Gap of a frustration-free condensate with 3 modes

N bosons with annihilators a, b, c have the Hamiltonian H/N, where H = B₁†B₁ + B₂†B₂ + B₃†B₃ + B₄†B₄ + B₅†B₅ + B₆†B₆ and
B₁ = a² − ab
B₂ = a² − 4c²
B₃ = ab − b²
B₄ = ab − 4c²
B₅ = ac − 2c²
B₆ = b² − 2bc
Bound the least nonzero level Δ as N → ∞.

All bounds are rounded outwards (lower ones down, upper ones up). The percentage width comes from the printed bounds.

H is a sum of positive terms hᵢⱼ, one for each pair of particles. On monomials in the creation operators it acts by differentiation, and is an integer matrix. Two particles: H = [[4,−1,0,0,0,−8], [−2,3,0,−2,0,−8], [0,0,1,0,0,−4], [0,−1,0,4,−2,0], [0,0,0,−4,4,0], [−8,−4,−2,0,0,72]] on a²,ab,ac,b²,bc,c². So a pair term has norm at most 73.461.

Upper bounds. A condensate φ on which every B vanishes has zero energy. Move one boson to an eigenvector of the weighted sum of ∇B∇Bᵀ/|φ|². That state is an eigenstate of H/N up to an error of order 1/√N, so each nonzero eigenvalue x is at least Δ. For example, by amplitudes a:b:c,
2:2:1 has [[29,−4,−50], [−4,16,−24], [−50,−24,148]]/9, x(9x² − 193x + 448) = 0, so Δ ≤ 2.6483.

Lower bounds. H² sums products of pair terms that coincide (≥ 0), share one particle (T) or are disjoint (R ≥ 0). If T + tR ≥ κH for n particles and some fixed t, averaging over the n-subsets of N particles gives T + tR(n − 3)/(N − 3) ≥ κH(N − 2)/(n − 2). For large N the left side is at most H², so Δ ≥ κ/(n − 2). For n = 3, κ is the least generalized eigenvalue away from the zero mode. On the class of connected states on which H acts:
a³,a²b,a²c,ab²,abc,ac²,b³,b²c,bc²,c³: H = [[12,−2,0,0,0,−8,0,0,0,0], [−6,10,0,−4,0,−8,0,0,−8,0], [0,0,6,0,−1,−4,0,0,0,−24], [0,−4,0,10,−2,0,−6,0,−8,0], [0,0,−2,−4,8,0,0,−2,−4,−24], [−24,−8,−4,0,0,74,0,0,0,−12], [0,0,0,−2,0,0,12,−4,0,0], [0,0,0,0,−1,0,−12,12,−4,0], [0,−8,0,−8,−2,0,0,−4,80,0], [0,0,−8,0,−4,−4,0,0,0,216]], T = [[102,−30,0,6,0,−72,0,0,16,96], [−90,84,0,−52,4,−40,18,32,−88,96], [0,0,146,4,57,36,0,0,4,−3456], [18,−52,4,84,−20,24,−90,52,−96,48], [0,8,114,−40,102,72,48,−10,−28,−3576], [−216,−40,36,24,36,490,0,0,64,−2508], [0,6,0,−30,8,0,126,−64,24,0], [0,32,0,52,−5,0,−192,136,−332,0], [48,−88,4,−96,−14,64,72,−332,1216,48], [96,32,−1152,16,−596,−836,0,0,16,31128]], κ = −4.497
That proves nothing.

Lower bounds on Δ as n grows. Knabe's version uses only the n-particle gap ε and the pair term's norm, and the other columns are κ/(n − 2):
n | largest matrix | gap ε of H ≥ | Knabe (ε − 73.461)/(n − 2) | t = 0 | t = 1 | t = 100 | seconds
3 | 10 | 4.229 | none | fails (≈ −4.5) | fails (≈ −4.5) | fails (≈ −4.5) | 0.02
4 | 15 | 7.141 | none | fails (≈ −2.3) | fails (≈ −1.2) | 2.50 | 0.02
5 | 21 | 9.925 | none | fails (≈ −1.2) | 0.271 | 2.595 | 0.02
7 | 36 | 15.38 | none | fails (≈ −0.022) | 1.51 | 2.624 | 0.03
10 | 66 | 23.42 | none | 0.888 | 2.10 | 2.635 | 0.04
15 | 136 | 36.72 | none | 1.60 | 2.37 | 2.6408 | 0.09
25 | 351 | 63.23 | none | 2.10 | 2.51 | 2.6442 | 0.7

So 2.6442 ≤ Δ ≤ 2.6483, a width of 0.15% of the upper bound. A worst state (uncertified) at n = 25, t = 100 has mean composition 44:45:11%, against 44:44:11% (100% in all before rounding) for the best condensate above.